Which operators carry a lower bound: 4 electrons in 4 orbitals of phenylacetylene

Phenylacetylene (C₈H₆, SMILES C#Cc1ccccc1, with its heavy atoms numbered from the left). Bond lengths in Å: C4–C5 1.38; C5–C6, C6–C7 1.39; C5–H11 1.08. We keep 4 electrons in 4 localized RHF/6-31G orbitals, and freeze the other 50. Filled in the mean field: 1 = σ(C5–H11), 2 = π(C4–C5–C6). Empty: 3 = π*(C5–C6–C7), 4 = σ*(C5–H11).

Let a_p and b_p remove an up and a down electron from orbital p, and E_pq = a_p†a_q + b_p†b_q. Then H = Σ h_pq E_pq + ½ Σ (pq|rs) (E_pq E_rs − δ_qr E_ps) is defined by these rounded integrals, with h_pq = h_qp and (pq|rs) = (qp|rs) = (rs|pq). Any others are set to zero. That can drop small repulsion integrals, apart from their mean field, which we add to h. With that and the rounding, this H is only a model of the active space. Energies are in millihartree.
h11 = −2094, h22 = −1505, h33 = −932, h44 = −1187, h14 = −142, h23 = −178
(11|11) = 692, (11|22) = 367, (11|33) = 302, (11|44) = 648, (22|22) = 389, (22|33) = 344, (22|44) = 365, (33|33) = 433, (33|44) = 303, (44|44) = 656
(12|12) = 19, (13|13) = 12, (14|14) = 160, (23|23) = 67, (24|24) = 12, (34|34) = 9
(11|14) = 6, (11|23) = 78, (22|14) = 75, (22|23) = 35, (33|14) = 59, (33|23) = −38, (44|14) = −6, (44|23) = 77
(12|13) = 14, (12|24) = 13, (12|34) = 11, (13|24) = 10, (13|34) = 9, (14|23) = 27, (24|34) = 10

E₀ is the lowest energy of this finite-basis H for 4 electrons with total spin 0. ⟨H⟩ is linear in the moments γ_pq = ⟨E_pq⟩ and Γ(pq|rs) = ⟨E_pq E_rs⟩ − δ_qr γ_ps, the spin-free one- and two-electron reduced density matrices (RDMs). As H is real, we can take the state to be real, with γ_pq = γ_qp and Γ(pq|rs) = Γ(rs|pq) = Γ(qp|sr). Minimizing ⟨H⟩ over all values of the moments that meet a chosen set of necessary conditions is a semidefinite program, and gives a lower bound (the variational 2-RDM method, or bootstrap).

Our operators are the excitations E_pq, the triplet excitations M_pq = √6 b_p†a_q, the singlet pairs S_pq = b_q a_p + b_p a_q, the triplet pairs T_pq = √6 a_q a_p, the hole pairs S† and T†, and c_p = √2 a_p and c†. The square roots only clear fractions. Averaging a state over all directions of its spin leaves γ and Γ unchanged, so we always do so, for trial states too. Then γ and Γ determine the averages of our operators' products, through ⟨a_p†a_q⟩ = γ_pq/2, ⟨a_p†b_r†b_s a_q⟩ = [2Γ(pq|rs) + Γ(ps|rq)]/6 and ⟨a_p†a_r†a_s a_q⟩ = [Γ(pq|rs) − Γ(ps|rq)]/6, and the same with a and b exchanged.

The N-representability conditions that we impose are:
- Sum rules, two for the number of electrons and one for the total spin: Σ γ_pp = 4, Σ_r Γ(pq|rr) = 3γ_pq and Σ_r Γ(pr|rq) = 0.
- The square O†O has ⟨O†O⟩ ≥ 0 for every real combination O of the operators in a chosen basis, so that their moment matrix ⟨A†B⟩ is positive semidefinite. It has a block for each type of operator, and the constant 1 counts as type E. Complete blocks give the P (S, T), Q (S†, T†) and G (E, M) conditions.

For a cubic operator O, the three-body terms cancel in the anticommutator {O†, O} = O†O + OO†, which we take as its square. So ⟨{O†, O}⟩ ≥ 0 is one more condition on the same moments (Erdahl). Cubic operators in the basis get blocks of their own, with entries ⟨{A†, B}⟩. The blocks Ec and Ma hold the products E_pq c_r (spin 1/2) and M_pq a_r (spin 3/2), and if complete they give the T2 condition. Sc and Ta hold S_pq c_r (spin 1/2) and T_pq a_r (spin 3/2), and give T1. Not all are independent, as S_pq c_r + S_qr c_p + S_rp c_q = 0.

This H is small enough to diagonalize, so we do that first. To make a trial state, we take the main kets of the exact lowest state, and optimize and round their amplitudes. This trial state, which we don't normalize, gives an upper bound. In its kets, pq creates the singlet pair a_p†b_q† + a_q†b_p†, and pp creates a_p†b_p†.
ψ = 1000|11 22⟩ − 88|22 44⟩ − 71|11 33⟩ + 11|12 34⟩ − 9|11 23⟩ − 7|14 23⟩ + 7|33 44⟩ − 6|11 44⟩ − 6|22 33⟩ − |14 33⟩
Its energy is U ≈ −4707.455, and its correlation energy, counted from its first ket, is 20. The orbitals hold 1.98, 1.99, 0.01 and 0.02 electrons. By the gap we mean U minus the lower bound, and by a gain or loss a rise or fall of the lower bound. We also use E₀ to judge our progress and decide when to stop.

With every linear and quadratic operator in the basis the gap is 0.667, and we keep those throughout. We start with all 116 cubic operators as well. The bound is then −4707.467, and the gap is 0.012. The question is which of our operators the bound needs, if we let the gap grow to a limit of about 0.35. Choices are made before rounding, and ties or very near ties are broken arbitrarily. Gains, losses and computed bounds follow from the rounded gaps, so a very small gain or loss shows as zero. Moments, matrix entries, weights and other diagnostics are each rounded from unrounded values, so they can disagree in the last digits, or show as zero when small. Numbers are computed in floating point unless they are called proved. Proved bounds are rounded outwards, and the windows between them come from the printed numbers, as do percentages. By the minimizer we mean the optimal moments, taken near their analytic centre if they aren't unique.

block | operators | gap without it | gap with no other cubic block
Ec | 64 | 0.025 | 0.012
Ma | 24 | 0.012 | 0.025
Sc | 24 | 0.012 | 0.025
Ta | 4 | 0.012 | 0.667

To make the search smaller, we first try removing each whole block, largest first, and do so unless the total loss would be too great. That removes blocks Ec, Sc and Ta, which leaves a gap of 0.025. We then try removing each operator in turn, and drop M11a2, M12a3, M13a4, M21a2, M23a4, M33a4, M42a3 and M43a4, which add little. That leaves a gap of 0.026. From here we remove one operator at a time. Removing an operator is like adding an infinite ε to its diagonal entry in the moment matrix. As ε grows, the bound falls at the rate Z, the operator's diagonal entry in the certificate's Gram matrix. But Z shrinks as other operators take over, at first over the range r = −Z/(dZ/dε). So Zr is a rough guide to the loss. It is usually too low, and far too low if the others can't take over fully. One extra solve gives Z and r for every operator, from the interior-point solver's Hessian on the central path at a barrier weight of gap/200. The first time, we try every removal by solving again. After that we try the four with the least Zr, five at random, and those that lost least when last tried. We take the one that loses least, and the tables show it with a random sample of the others that we tried.

With 16 operators left, the gap is 0.026. We try 16 removals, and show 6.
operator | Z | r | Zr | loss
M22a3 | 87 | 0.000013 | 0.001 | 0.001
M22a4 | 20 | 0.00010 | 0.002 | 0.001
M31a4 | 95 | 0.000030 | 0.003 | 0.002
M32a4 | 3.8 | 0.00080 | 0.003 | 0.002
M41a4 | 58 | 0.000009 | 0.001 | 0.001
M42a4 | 119 | 0.000031 | 0.004 | 0.004
We remove M22a3, which takes two electrons from π(C4–C5–C6) and π*(C5–C6–C7) and puts one into π(C4–C5–C6).

With 15 operators left, the gap is 0.027. We try 9 removals, and show 8.
operator | Z | r | Zr | loss
M11a4 | 21 | 0.000019 | <0.001 | 0.006
M21a3 | 1.4 | 0.0019 | 0.003 | 0.004
M22a4 | 12 | 0.000082 | 0.001 | 0.001
M31a4 | 114 | 0.000060 | 0.007 | 0.010
M32a3 | 169 | 0.000052 | 0.009 | 0.004
M32a4 | 2.3 | 0.00057 | 0.001 | 0.003
M41a3 | 0.62 | 0.00085 | 0.001 | 0.001
M41a4 | 126 | 0.000065 | 0.008 | 0.008
We remove M41a3, which takes two electrons from σ(C5–H11) and π*(C5–C6–C7) and puts one into σ*(C5–H11). That makes M12a4 matter more: its loss rises from 0.006 to 0.057.

With 14 operators left, the gap is 0.028. We try 8 removals, and show 6.
operator | Z | r | Zr | loss
M11a4 | 19 | 0.000036 | 0.001 | 0.005
M21a3 | 1.1 | 0.0026 | 0.003 | 0.003
M21a4 | 39 | 0.000018 | 0.001 | 0.046
M22a4 | 9.0 | 0.00011 | 0.001 | 0.001
M31a2 | 0.0080 | 1.5 | 0.012 | 0.009
M32a4 | 1.7 | 0.00089 | 0.002 | 0.002
We remove M22a4, which takes two electrons from π(C4–C5–C6) and σ*(C5–H11) and puts one into π(C4–C5–C6).

With 13 operators left, the gap is 0.029. We try 11 removals, and show 7.
operator | Z | r | Zr | loss
M11a3 | 194 | 0.00043 | 0.083 | 0.015
M11a4 | 39 | 0.000036 | 0.001 | 0.007
M12a4 | 14 | 0.0082 | 0.11 | 0.067
M21a4 | 73 | 0.000023 | 0.002 | 0.045
M32a3 | 115 | 0.000029 | 0.003 | 0.003
M32a4 | 0.80 | 0.0018 | 0.001 | 0.007
M41a2 | 0.0049 | 1.4 | 0.007 | 0.010
We remove M32a3, which takes two electrons from π(C4–C5–C6) and π*(C5–C6–C7) and puts one into π*(C5–C6–C7). That makes M41a4 matter more: its loss rises from 0.013 to 0.078.
The new minimizer has Γ(12|31) = 0.0170 (0.0165 in ψ; coefficient 28 in ⟨H⟩, counting every term with this moment) and γ14 = −0.0027 (0.0006 in ψ; coefficient −284 in ⟨H⟩). For A = M11a3, B = M32a3, C = M42a4 and D = M12a4,
⟨{A†, A}⟩ = 3γ11 − 3Γ(11|11) − Γ(11|33) − 2Γ(13|31) = 0.00386
⟨{A†, B}⟩ = −Γ(11|23) − 2Γ(12|31) = −0.00016, ⟨{B†, B}⟩ = 3γ33 − Γ(22|33) − 2Γ(23|32) − 3Γ(33|33) = 0.00133
⟨{A†, C}⟩ = 0, ⟨{B†, C}⟩ = −Γ(33|44) − 2Γ(34|43) = −0.00228, ⟨{C†, C}⟩ = 3γ44 − Γ(22|44) − 2Γ(24|42) − 3Γ(44|44) = 0.00386
⟨{A†, D}⟩ = Γ(12|34) − Γ(14|32) = −0.01715, ⟨{B†, D}⟩ = −2Γ(13|34) − Γ(14|33) = −0.00061, ⟨{C†, D}⟩ = 3γ14 − Γ(12|24) − 2Γ(14|22) − 3Γ(14|44) = 0.0007, ⟨{D†, D}⟩ = 3γ11 − 2Γ(11|22) − 2Γ(11|44) − Γ(12|21) − Γ(14|41) + Γ(22|44) − Γ(24|42) = 0.0773
So O = A + B + 0.5C + 0.2D has ⟨{O†, O}⟩ = −0.00032, against 0.000072 in ψ.

With 12 operators left, the gap is 0.032. We try 9 removals, and show 7.
operator | Z | r | Zr | loss
M11a3 | 177 | 0.00031 | 0.055 | 0.014
M11a4 | 84 | 0.00010 | 0.008 | 0.009
M21a3 | 1.2 | 0.0058 | 0.007 | 0.008
M31a3 | 114 | 0.0012 | 0.14 | 0.019
M31a4 | 19 | 0.000025 | <0.001 | 0.011
M41a4 | 220 | 0.00027 | 0.059 | 0.078
M42a4 | 1.9 | 0.00022 | <0.001 | 0.003
We remove M42a4, which takes two electrons from π(C4–C5–C6) and σ*(C5–H11) and puts one into σ*(C5–H11).
The new minimizer has Γ(14|22) = −0.0028 (0.0004 in ψ; coefficient 150 in ⟨H⟩) and Γ(11|33) = 0.02149 (0.02118 in ψ). For A = M11a3, B = M31a4, C = M42a4 and D = M12a4,
⟨{A†, A}⟩ = 3γ11 − 3Γ(11|11) − Γ(11|33) − 2Γ(13|31) = 0.00385
⟨{A†, B}⟩ = −3Γ(13|43) = −0.000049, ⟨{B†, B}⟩ = 3γ33 − 2Γ(11|33) + Γ(11|44) − Γ(13|31) − Γ(14|41) − 2Γ(33|44) − Γ(34|43) = 0.00039
⟨{A†, C}⟩ = 0, ⟨{B†, C}⟩ = −2Γ(12|43) − Γ(13|42) = 0.00122, ⟨{C†, C}⟩ = 3γ44 − Γ(22|44) − 2Γ(24|42) − 3Γ(44|44) = 0.00384
⟨{A†, D}⟩ = Γ(12|34) − Γ(14|32) = −0.01715, ⟨{B†, D}⟩ = −3Γ(12|13) = 0.00029, ⟨{C†, D}⟩ = 3γ14 − Γ(12|24) − 2Γ(14|22) − 3Γ(14|44) = 0.00165, ⟨{D†, D}⟩ = 3γ11 − 2Γ(11|22) − 2Γ(11|44) − Γ(12|21) − Γ(14|41) + Γ(22|44) − Γ(24|42) = 0.0773
So O = A + B − 0.4C + 0.23D has ⟨{O†, O}⟩ = −0.00019, against 0.000060 in ψ.

With 11 operators left, the gap is 0.035. We try 8 removals, and show 7.
operator | Z | r | Zr | loss
M21a3 | 1.0 | 0.011 | 0.011 | 0.009
M21a4 | 158 | 0.00065 | 0.10 | 0.106
M31a2 | 0.010 | 5.6 | 0.056 | 0.023
M31a4 | 4.6 | 0.0010 | 0.005 | 0.013
M32a4 | 1.0 | 0.0011 | 0.001 | 0.007
M41a2 | 0.0029 | 1.3 | 0.004 | 0.008
M41a4 | 234 | 0.0038 | 0.89 | 0.147
We remove M32a4, which takes two electrons from π(C4–C5–C6) and σ*(C5–H11) and puts one into π*(C5–C6–C7).
The new minimizer has γ14 = −0.0012 (0.0006 in ψ; coefficient −284 in ⟨H⟩). For A = M11a4, B = M41a4, C = M21a3 and D = M32a4,
⟨{A†, A}⟩ = 3γ11 − 3Γ(11|11) − Γ(11|44) − 2Γ(14|41) = 0.00134
⟨{A†, B}⟩ = 3γ14 − 3Γ(11|14) − 3Γ(14|44) = −0.000142, ⟨{B†, B}⟩ = 3γ44 − Γ(11|44) − 2Γ(14|41) − 3Γ(44|44) = 0.00133
⟨{A†, C}⟩ = −2Γ(12|34) − Γ(14|32) = 0.01001, ⟨{B†, C}⟩ = −Γ(23|44) − 2Γ(24|43) = 0.00001, ⟨{C†, C}⟩ = 3γ22 − 2Γ(11|22) + Γ(11|33) − Γ(12|21) − Γ(13|31) − 2Γ(22|33) − Γ(23|32) = 0.077
⟨{A†, D}⟩ = −Γ(11|23) − 2Γ(12|31) = 0.00005, ⟨{B†, D}⟩ = −2Γ(12|34) − Γ(14|32) = 0.01001, ⟨{C†, D}⟩ = 0, ⟨{D†, D}⟩ = 3γ33 − 2Γ(22|33) + Γ(22|44) − Γ(23|32) − Γ(24|42) − 2Γ(33|44) − Γ(34|43) = 0.077
So O = A + B − 0.13C − 0.13D has ⟨{O†, O}⟩ = −0.00023, against 0.000040 in ψ.

With 10 operators left, the gap is 0.042. We try 7 removals, and show 5.
operator | Z | r | Zr | loss
M11a4 | 57 | 0.00013 | 0.007 | 0.004
M12a4 | 12 | 0.012 | 0.14 | 0.279
M21a3 | 0.82 | 0.0067 | 0.005 | 0.002
M21a4 | 166 | 0.00040 | 0.066 | 0.137
M31a4 | 7.2 | 0.0011 | 0.008 | 0.023
We remove M21a3, which takes two electrons from σ(C5–H11) and π*(C5–C6–C7) and puts one into π(C4–C5–C6). That makes M12a4 matter more: its loss rises from 0.279 to 0.428.

With 9 operators left, the gap is 0.044. We try 8 removals, and show 6.
operator | Z | r | Zr | loss
M11a3 | 207 | 0.0010 | 0.21 | 0.363
M11a4 | 1.3 | 0.0010 | 0.001 | 0.002
M12a4 | 14 | 0.013 | 0.18 | 0.428
M21a4 | 197 | 0.0016 | 0.32 | 0.189
M31a4 | 5.1 | 0.0015 | 0.008 | 0.024
M41a2 | 0.0035 | 1.4 | 0.005 | 0.010
We remove M11a4, which takes two electrons from σ(C5–H11) and σ*(C5–H11) and puts one into σ(C5–H11). That makes M31a2 matter more: its loss rises from 0.034 to 0.070.

With 8 operators left, the gap is 0.046. We try 6 removals, and show 5.
operator | Z | r | Zr | loss
M11a3 | 204 | 0.0013 | 0.27 | 0.474
M12a4 | 14 | 0.015 | 0.21 | 0.510
M31a2 | 0.0084 | 7.3 | 0.061 | 0.070
M41a2 | 0.0035 | 1.4 | 0.005 | 0.010
M41a4 | 229 | 0.0075 | 1.7 | 0.163
We remove M41a2, which takes two electrons from σ(C5–H11) and π(C4–C5–C6) and puts one into σ*(C5–H11).

With 7 operators left, the gap is 0.056. We try 6 removals.
operator | Z | r | Zr | loss
M11a3 | 205 | 0.0018 | 0.37 | 0.466
M12a4 | 11 | 0.032 | 0.35 | 0.544
M31a2 | 0.0077 | 7.2 | 0.055 | 0.068
M31a3 | 81 | 0.0040 | 0.32 | 0.180
M31a4 | 5.9 | 0.0017 | 0.010 | 0.028
M41a4 | 229 | 0.0077 | 1.8 | 0.180
We remove M31a4, which takes two electrons from σ(C5–H11) and σ*(C5–H11) and puts one into π*(C5–C6–C7).
The new minimizer has Γ(11|23) = −0.037 (−0.033 in ψ; coefficient 156 in ⟨H⟩). For A = M21a4, B = M31a4 and C = M12a4,
⟨{A†, A}⟩ = 3γ22 − 2Γ(11|22) + Γ(11|44) − Γ(12|21) − Γ(14|41) − 2Γ(22|44) − Γ(24|42) = 0.0005
⟨{A†, B}⟩ = 3γ23 − 2Γ(11|23) − Γ(12|31) − 2Γ(23|44) − Γ(24|43) = 0.00070, ⟨{B†, B}⟩ = 3γ33 − 2Γ(11|33) + Γ(11|44) − Γ(13|31) − Γ(14|41) − 2Γ(33|44) − Γ(34|43) = 0.0004
⟨{A†, C}⟩ = −3Γ(12|12) = −0.0061, ⟨{B†, C}⟩ = −3Γ(12|13) = 0.0009, ⟨{C†, C}⟩ = 3γ11 − 2Γ(11|22) − 2Γ(11|44) − Γ(12|21) − Γ(14|41) + Γ(22|44) − Γ(24|42) = 0.08
So O = A − 0.8B + 0.1C has ⟨{O†, O}⟩ = −0.00093, against 0.00028 in ψ.

With 6 operators left, the gap is 0.084. We try 5 removals.
operator | Z | r | Zr | loss
M12a4 | 11 | 0.064 | 0.70 | 0.519
M21a4 | 185 | 0.0031 | 0.57 | 0.210
M31a2 | 0.0075 | 5.8 | 0.044 | 0.060
M31a3 | 73 | 0.0031 | 0.23 | 0.171
M41a4 | 212 | 0.0030 | 0.64 | 0.171
We remove M31a2, which takes two electrons from σ(C5–H11) and π(C4–C5–C6) and puts one into π*(C5–C6–C7).
The new minimizer has Γ(33|44) = 0.0019 (0.0012 in ψ) and Γ(44|44) = 0.01572 (0.01544 in ψ). For A = M41a4, B = M31a3 and C = M31a2,
⟨{A†, A}⟩ = 3γ44 − Γ(11|44) − 2Γ(14|41) − 3Γ(44|44) = 0.00148
⟨{A†, B}⟩ = −Γ(33|44) − 2Γ(34|43) = −0.00294, ⟨{B†, B}⟩ = 3γ33 − Γ(11|33) − 2Γ(13|31) − 3Γ(33|33) = 0.0058
⟨{A†, C}⟩ = −Γ(23|44) − 2Γ(24|43) = 0.001, ⟨{B†, C}⟩ = Γ(11|23) − Γ(12|31) − 3Γ(23|33) = −0.091, ⟨{C†, C}⟩ = 3γ33 + Γ(11|22) − 2Γ(11|33) − Γ(12|21) − Γ(13|31) − 2Γ(22|33) − Γ(23|32) = 5.92
So O = A + 0.6B + 0.01C has ⟨{O†, O}⟩ = −0.00044, against 0.00013 in ψ.

With 5 operators left, the gap is 0.144. We try 5 removals.
operator | Z | r | Zr | loss
M11a3 | 176 | 0.020 | 3.5 | 0.448
M12a4 | 11 | 0.091 | 1.0 | 0.474
M21a4 | 162 | 0.0050 | 0.81 | 0.180
M31a3 | 44 | 0.0032 | 0.14 | 0.111
M41a4 | 174 | 0.0020 | 0.35 | 0.111
We remove M31a3, which takes two electrons from σ(C5–H11) and π*(C5–C6–C7) and puts one into π*(C5–C6–C7).
The new minimizer has Γ(33|44) = 0.0032 (0.0012 in ψ) and Γ(44|44) = 0.0158 (0.0154 in ψ). For A = M41a4 and B = M31a3,
⟨{A†, A}⟩ = 3γ44 − Γ(11|44) − 2Γ(14|41) − 3Γ(44|44) = 0.0003
⟨{A†, B}⟩ = −Γ(33|44) − 2Γ(34|43) = −0.0028, ⟨{B†, B}⟩ = 3γ33 − Γ(11|33) − 2Γ(13|31) − 3Γ(33|33) = 0.0058
So O = A + 0.4B has ⟨{O†, O}⟩ = −0.0010, against 0.00025 in ψ.

We stop at four operators, the fewest that we set out to keep. The cheapest further removal, of M41a4, would leave a gap of 0.255. We end with these 4 cubic operators, for which the bound is −4707.710 and the gap is 0.255:
Block Ma: M11a3, M12a4, M21a4, M41a4

Losses don't add. Two operators that can stand in for each other lose more together than the sum, and two that need each other lose less. We try all 6 pairs that share an orbital or a block:
A | B | without A | without B | without both
M11a3 | M12a4 | 0.366 | 0.402 | 0.412
M11a3 | M21a4 | 0.366 | 0.192 | 0.412
M11a3 | M41a4 | 0.366 | 0.000 | 0.366
M12a4 | M21a4 | 0.402 | 0.192 | 0.412
M12a4 | M41a4 | 0.402 | 0.000 | 0.402
M21a4 | M41a4 | 0.192 | 0.000 | 0.192

For comparison, a greedy search upwards from no cubic operators picks these, with the gap after each: M32a4, M41a4 and M42a3 → 0.079; M23a4 → 0.068.

The dual solution is a certificate: it writes ⟨H⟩ as the bound plus nonnegative terms, such as weighted squares. A term's slack is its value in ψ, so the slacks add up to the gap and show where the bound, or ψ, falls short. In a tight certificate, an operator's square can therefore have a large weight only if the operator nearly annihilates ψ. A certificate's split into squares isn't unique, so squares that we quote in different places can come from different splits.

The sum-of-squares certificate for the conditions that we chose, rounded to rational numbers and verified in exact arithmetic, proves E₀ ≥ −4707.710. These are some of its main squares:
weight | operator | slack
200 | M14 − 0.14 M22 − 0.11 M33 − 0.09 M41 + … | 0.018
183 | E14 + 0.46 E23 + 0.1 E41 + 0.06 E32 + … | 0.024
101 | S33 − 0.21 S23 + 0.07 S22 + 0.04 S14 + … | 0.005
78 | E23 + 0.95 E11 + 0.94 E44 − 1.93 + … | 0.026
163 | M11a3 + 0.26 M12a4 + 0.03 M21a4 | 0.032
162 | M21a4 + 0.08 M12a4 | 0.002
The sum E11 + E44 counts the electrons in σ(C5–H11) and σ*(C5–H11) together, and that number fluctuates much less than its parts: its variance is 0.00028 in ψ, against 0.032 for E11 alone.
Since M12a4 takes an electron from the nearly empty σ*(C5–H11), and its adjoint puts an electron into the nearly full π(C4–C5–C6), both nearly annihilate ψ, and its square averages to only 0.076 there.
Since M21a4 puts an electron into the nearly full π(C4–C5–C6), and its adjoint puts an electron into the nearly full σ(C5–H11), both nearly annihilate ψ, and its square averages to only 0.0004 there.

With the trial state, we have proved −4707.710 ≤ E₀ ≤ −4707.454, a window of 0.256, or 1.3% of ψ's correlation energy. Our earlier diagonalization gave E₀ ≈ −4707.464, so the lower bound is off by 0.246 and the upper by 0.010.